The order of the low levels of two electrons on three charges 3/2 (line with spacings R and 5R/4, R = 1 bohr)

Two electrons move in the continuum around fixed point charges: X(1), X(2) and X(3) lie on a line in that order, with spacings R and 5R/4, where R = 1. In atomic units Ĥ = h₁ + h₂ + 1/r₁₂, with h = −∇²/2 − (3/2)/r_X(1) − (3/2)/r_X(2) − (3/2)/r_X(3). Energies omit the Coulomb energy among the centres, (9/4)/1 + (9/4)/1.25 + (9/4)/2.25 = 5.05. The point group is C∞v, of whose rotations about the z axis only multiples of 45° are used to sort the states. Levels are numbered 1¹Σ⁺, 2¹Σ⁺, … in each sector. How much of their order can be proved?

Bounds are rounded outwards (lower ones down, upper ones up). Gaps come from the printed numbers.

The states of h below −0.49 are counted by the eigenvalues above 1 of its Birman–Schwinger kernel. Expanding that in 1518 Sturmians, with a bound on the rest, shows that eigenvalue number 31 is at most 0.953, so there are only 30: 10×σ + 6×π + 3×δ + φ. Gaussian orbitals |i⟩ approximate those, and 5×σ + 3×π + δ more allow for correlation. Bounds on their residuals prove h ≥ Σ eᵢ|i⟩⟨i| − 0.49(1 − P), where P projects on all 43. These are the main ones used below, with their radius about the centre of charge, their mean inverse distance from each kind of centre (which shows where they sit) and their e:

orbital | √⟨r²⟩ | ⟨1/r_X(1)⟩ | ⟨1/r_X(2)⟩ | ⟨1/r_X(3)⟩ | e
1σ | 0.966 | 1.17 | 1.64 | 0.82 | −3.814
2σ | 1.40 | 1.02 | 0.85 | 1.29 | −2.778
3σ | 1.83 | 0.87 | 1.02 | 0.80 | −1.782
1π | 1.75 | 0.62 | 0.74 | 0.58 | −1.775
4σ | 2.4 | 0.57 | 0.53 | 0.54 | −1.341
5σ | 3.2 | 0.43 | 0.41 | 0.47 | −1.109

Without repulsion a configuration has its bare energy, the sum of its e. A state with an electron outside P is only known to lie above −3.814 − 0.49 = −4.304, a ceiling on every bound from these orbitals. Bazley's projection restores part of the repulsion: by Cauchy–Schwarz, 1/r₁₂ is at least the operator that is (Q r₁₂ Q)⁻¹ on a set Q of configurations and 0 elsewhere, so that replacement lowers every level. Here Q holds all 1849 products, and the true Ĥ in the same space gives upper bounds (26 s). Each gap is relative to the level's distance below the one-electron ion at −3.812.

level | leading configuration (uncertified) | its bare energy | lower | upper | gap
1¹Σ⁺ | (1σ)² 95% | −3.814 − 3.814 = −7.628 | −6.683 | −6.637 | 1.6%
1³Σ⁺ | 1σ 2σ 99% | −3.814 − 2.778 = −6.592 | −6.004 | −5.993 | 0.50%
2¹Σ⁺ | 1σ 2σ 94% | −3.814 − 2.778 = −6.592 | −5.713 | −5.665 | 2.6%
1³Π | 1σ 1π 97% | −3.814 − 1.775 = −5.589 | −5.031 | −5.020 | 0.91%
2³Σ⁺ | 1σ 3σ 94% | −3.814 − 1.782 = −5.596 | −5.028 | −5.016 | 1.0%
3¹Σ⁺ | 1σ 3σ 49% | −3.814 − 1.782 = −5.596 | −4.968 | −4.929 | 3.5%
1¹Π | 1σ 1π 92% | −3.814 − 1.775 = −5.589 | −4.950 | −4.928 | 2.0%
4¹Σ⁺ | 1σ 4σ 46% | −3.814 − 1.341 = −5.155 | −4.790 | −4.767 | 2.4%
3³Σ⁺ | 1σ 4σ 92% | −3.814 − 1.341 = −5.155 | −4.702 | −4.690 | 1.4%
5¹Σ⁺ | 1σ 4σ 43% | −3.814 − 1.341 = −5.155 | −4.612 | −4.572 | 5.3%
4³Σ⁺ | 1σ 5σ 94% | −3.814 − 1.109 = −4.923 | −4.575 | −4.565 | 1.3%

The same calculation puts every other level at −4.551 or above, so exactly 5·1 + 1·2 + 4·3 + 1·6 = 25 states lie lower, counting each level's spin and spatial degeneracy. The proved order is 1¹Σ⁺ < 1³Σ⁺ < 2¹Σ⁺ < {1³Π, 2³Σ⁺} < {3¹Σ⁺, 1¹Π} < 4¹Σ⁺ < 3³Σ⁺ < {5¹Σ⁺, 4³Σ⁺}, with overlapping enclosures in braces.

Separate Temple–Lehmann bounds with correlated Gaussians narrow 1¹Σ⁺ to [−6.6417754, −6.6417417], 1³Σ⁺ to [−5.9945747, −5.9945363], 2¹Σ⁺ to [−5.67023, −5.66995] and 1³Π to [−5.022424, −5.022042].

Where one configuration makes up at least half of both a triplet and a singlet of the same symmetry, the best of these enclosures test Hund's rule. The means are those of the pure configuration in each spin:

configuration | levels | ⟨r₁₂⟩ | ⟨1/r₁₂⟩ | singlet − triplet | lower level
1σ 2σ | 1³Σ⁺, 2¹Σ⁺ | 1.87, 1.31 | 0.616, 1.01 | [0.3243063, 0.3246247] | triplet
1σ 1π | 1³Π, 1¹Π | 1.95, 1.73 | 0.599, 0.748 | [0.072042, 0.094424] | triplet